10 to 50 fermions held together by a power-law potential in two dimensions

N identical fermions move in the two-dimensional continuum at zero total momentum, with H = Σpᵢ²/2m + Σv(rᵢⱼ) over all pairs and v(r) = −1/√r. Units are ħ = m = 1. They have four spin states. Bound the bottom E of the spectrum when these hold 4 + 3 + 2 + 1, 10 + 10 + 10 + 1 or 18 + 16 + 14 + 2 particles.

Bounds are rounded outwards (lower ones down, upper ones up), with each boson energy in the summary rounded up. Gaps come from the printed numbers.

Pairs. At zero total momentum H is the sum over pairs of ap² + v with a = 2/N (Hall–Post), so an even pair is above that operator's lowest even level, and an odd pair above its lowest odd one (0 if there is none). Even pairs outnumber odd ones by at most Σ(column − row) over the Young diagram whose columns are the spin populations.
Stars. H is also half the sum, over each choice of a central particle, of the others moving independently around it in ap² + v with a = 1/(N − 1) (Lévy-Leblond). They must fill its levels by Pauli's rule. Let Fₙ be the sum of the lowest n states; labels such as 1p count the levels within a partial wave. A spin state with n particles then contributes [(N − n)Fₙ + nFₙ₋₁]/2.
Upper bounds come from determinants of oscillator orbitals, the lowest being exp(−r²/2s), filled in the order x, y, xx, xy, …. With Q quanta, their internal kinetic energy is (Q + (N − 1))/2s, and their potential energy is a sum of Talmi integrals Iₖ, the means of v in the densities r²ᵏ exp(−r²/2s). As v is concave in r², any tangent α + λr² lies above it, and that solvable problem bounds E from the same side (envelope theory).

N = 4 + 3 + 2 + 1. At a = 1/5 the even and odd levels are at least −1.105 and −0.587. The diagram gives 0, so on average at least 22.5 of the 45 pairs are odd, and E ≥ 22.5 × (−1.105) + 22.5 × (−0.587) ≥ −38.07. At a = 1/9 the lowest states are at or above −1.344 (1s), −0.714 (1p ×2) and −0.634 (2s), so E ≥ 3 F₄ + 5.5 F₃ + 5.5 F₂ + 5.5 F₁ = 3 × (−3.406) + 5.5 × (−2.772) + 5.5 × (−2.058) + 5.5 × (−1.344) ≥ −44.18. The determinant has Q = 7 and ⟨H⟩ = 8/s + (315/16)I₀ + (319/16)I₁ + (17/16)I₂ + (69/16)I₃. At s = 0.766, I₀, I₁, … ≈ −1.10146, −0.826096, −0.722834, −0.662598, so ⟨H⟩ ≈ 10.444 − 41.781 and E ≤ −31.33. The tangent at r = 1.85 has α ≈ −0.9190 and λ ≈ 0.05370, so E ≤ 45α + 16√(20λ) ≤ −24.77.

N = 10 + 10 + 10 + 1. At a = 2/31 the even and odd levels are at least −1.610 and −0.855. The diagram gives −102, so on average at least 283.5 of the 465 pairs are odd, and E ≥ 181.5 × (−1.610) + 283.5 × (−0.855) ≥ −534.7. At a = 1/30 the lowest states are at or above −2.007 (1s), −1.066 (1p ×2), −0.946 (2s), −0.774 (1d ×2), −0.724 (2p ×2), −0.671 (3s) and −0.624 (1f ×2), so E ≥ 31.5 F₁₀ + 15 F₉ + 15 F₁ = 31.5 × (−9.376) + 15 × (−8.752) + 15 × (−2.007) ≥ −456.8. The determinant has Q = 60 and ⟨H⟩ ≈ 45/s − 351.75/s^(1/4). At s = 0.409, ⟨H⟩ ≈ 110.0 − 439.8 and E ≤ −329.8. The tangent at r = 1.76 has α ≈ −0.9422 and λ ≈ 0.06084, so E ≤ 465α + 90√(62λ) ≤ −263.3.

N = 18 + 16 + 14 + 2. At a = 1/25 the even and odd levels are at least −1.888 and −1.003. The diagram gives −315, so at least 770 of the 1225 pairs are odd, and E ≥ 455 × (−1.888) + 770 × (−1.003) ≥ −1632. At a = 1/49 the lowest states are at or above −2.363 (1s), −1.255 (1p ×2), −1.114 (2s), −0.911 (1d ×2), −0.853 (2p ×2), −0.791 (3s), −0.735 (1f ×2), −0.702 (2d ×2), −0.667 (3p ×2), −0.631 (4s) and −0.624 (1g ×2), so E ≥ 16 F₁₈ + 9 F₁₇ + 17 F₁₆ + 8 F₁₅ + 18 F₁₄ + 7 F₁₃ + 24 F₂ + F₁ = 16 × (−16.393) + 9 × (−15.769) + 17 × (−15.145) + 8 × (−14.514) + 18 × (−13.847) + 7 × (−13.180) + 24 × (−3.618) + 1 × (−2.363) ≥ −1209. The determinant has Q = 137 and ⟨H⟩ ≈ 93/s − 876.6/s^(1/4). At s = 0.319, ⟨H⟩ ≈ 292 − 1166 and E ≤ −874. The tangent at r = 1.75 has α ≈ −0.9449 and λ ≈ 0.06171, so E ≤ 1225α + 186√(100λ) ≤ −695.

Summary. The first bound puts every pair in the even level. The gap is between the best lower bound and the upper one, relative to the size of the lower bound.
N | no Pauli rule | parity | stars | upper bound | gap
4 + 3 + 2 + 1 | −49.73 | −38.07 | −44.18 | −31.33 | 18% (parity)
10 + 10 + 10 + 1 | −748.7 | −534.7 | −456.8 | −329.8 | 28% (stars)
18 + 16 + 14 + 2 | −2313 | −1632 | −1209 | −874 | 28% (stars)
Subtracting the energy of a Gaussian state of as many bosons proves that antisymmetry costs at least −38.07 + 47.67 = 9.60 for N = 10, −456.8 + 718.3 = 261.5 for N = 31 and −1209 + 2219 = 1010 for N = 50.